Four electrons on a sphere around a monopole

Four electrons move on a continuous sphere of radius R = 3 bohr, pierced evenly by four flux quanta (all Landau levels, no Zeeman term). In units of R and ħ²/mR², and with kinetic momenta π, H = Σ½πᵢ² + ΣV over six pairs, with V = 3/r along the chord r. E is the lowest level with S = 0, L = 6.

Bounds are rounded outwards (lower ones down, upper ones up). Gaps come from the printed numbers.

Shells l = 2, 3, 4, 5, … have energies 1, 4, 8, 13, … This symmetry first occurs in the configuration (2)⁴, and has 1, 3, 9, 5, 7, 19, 9, … multiplets at kinetic energies 4, 7, 10, 11, 13, 14, 16, … So r ≤ 2 gives E ≥ 4 + 6 × 1.5 = 13.

In Legendre polynomials 1/r = ΣPₖ and r = 4/3 − (4/5)P₁ − (4/21)P₂ − (4/45)P₃ − (4/77)P₄ − … By exchange symmetry and angular momentum J, that state and the first of some other symmetries have these numbers of pairs.
pair | J | ⟨1/r⟩ = ⟨P₀⟩ + ⟨P₁⟩ + … | ⟨r⟩ | S = 0, L = 6 | S = 1, L = 5 | S = 1, L = 4 | S = 0, L = 3
(2)², antisymmetric | 1 | 1 − 5/9 + 1/7 + 0 − 1/189 = 110/189 | 520/297 | 0 | 3/5 | 11/10 | 3/2
(2)², antisymmetric | 3 | 1 + 0 − 8/49 − 5/196 − 1/1764 = 715/882 | 2210/1617 | 3 | 17/5 | 29/10 | 3/2
(2)², symmetric | 2 | 1 − 1/3 − 3/49 + 2/49 + 1/441 = 286/441 | 2600/1617 | 3/7 | 2/7 | 9/14 | 3/2
(2)², symmetric | 4 | 1 + 4/9 + 4/49 + 1/196 + 1/15876 ≈ 1.53124 | 0.961772 | 18/7 | 12/7 | 19/14 | 3/2
For S = 0, L = 6, first order is 4 + 3 × (2.43197 + 0.27794 + 3.93747), so E ≤ 23.943. Bazley's V ≥ Π(ΠV⁻¹Π)⁻¹Π, with Π projecting on this configuration, puts 1/⟨r⟩ for ⟨1/r⟩, giving 4 + 3 × (2.19502 + 0.26654 + 2.67364) ≈ 19.406, but the untouched levels start at 7, so only that much is proved.

Projecting V + c on all products under a kinetic cut leaves the others above cut − 6c. For example 1/(V + 1.4) ≈ 0.265 − 0.111P₁ − 0.0469P₂ − 0.0254P₃ − … Against Rayleigh–Ritz there, relative to the Coulomb shift 16.2:
cut | multiplets | c | lower | upper | gap | time
10 | 4 | 0 | 10.000 | 21.522 | 71% | 30 ms
13 | 18 | 0 | 13.000 | 20.570 | 47% | 70 ms
16 | 44 | 0 | 16.000 | 20.329 | 27% | 0.16 s
19 | 91 | 0 | 19.000 | 20.221 | 7.5% | 0.28 s
23 | 187 | 0.4 | 19.972 | 20.182 | 1.3% | 0.58 s
29 | 403 | 1.4 | 20.014 | 20.154 | 0.86% | 2.3 s
At the last cut c = 0 would give 19.998. Altogether 20.014 ≤ E ≤ 20.154. In the trial state's main configurations, the projected (and trial) state has weight 0.572 (0.531) in (2)⁴, 0.332 (0.343) in (2)³(3), 0.048 (0.061) in (2)²(3)², 0.027 (0.033) in (2)³(4) and 0.009 (0.013) in (2)²(3)(4), and its pairs average P₁ ≈ −0.085 (−0.093), P₂ ≈ −0.095 (−0.101) and P₃ ≈ −0.019 (−0.024).

The same method encloses those other symmetries' lowest levels.
symmetry | first in | first order | lowest level | against E
S = 1, L = 5 | (2)⁴ | 4 + 3 × (0.34921 + 2.75624 + 0.18529 + 2.62498) ≈ 21.747 | [18.97, 19.13] | 0.884 to 1.184 below
S = 1, L = 4 | (2)⁴ | 4 + 3 × (0.64021 + 2.35091 + 0.41691 + 2.07811) ≈ 20.458 | [18.33, 18.47] | 1.544 to 1.824 below
S = 0, L = 3 | (2)⁴ | 4 + 3 × (0.87302 + 1.21599 + 0.97279 + 2.29686) ≈ 20.076 | [17.97, 18.10] | 1.914 to 2.184 below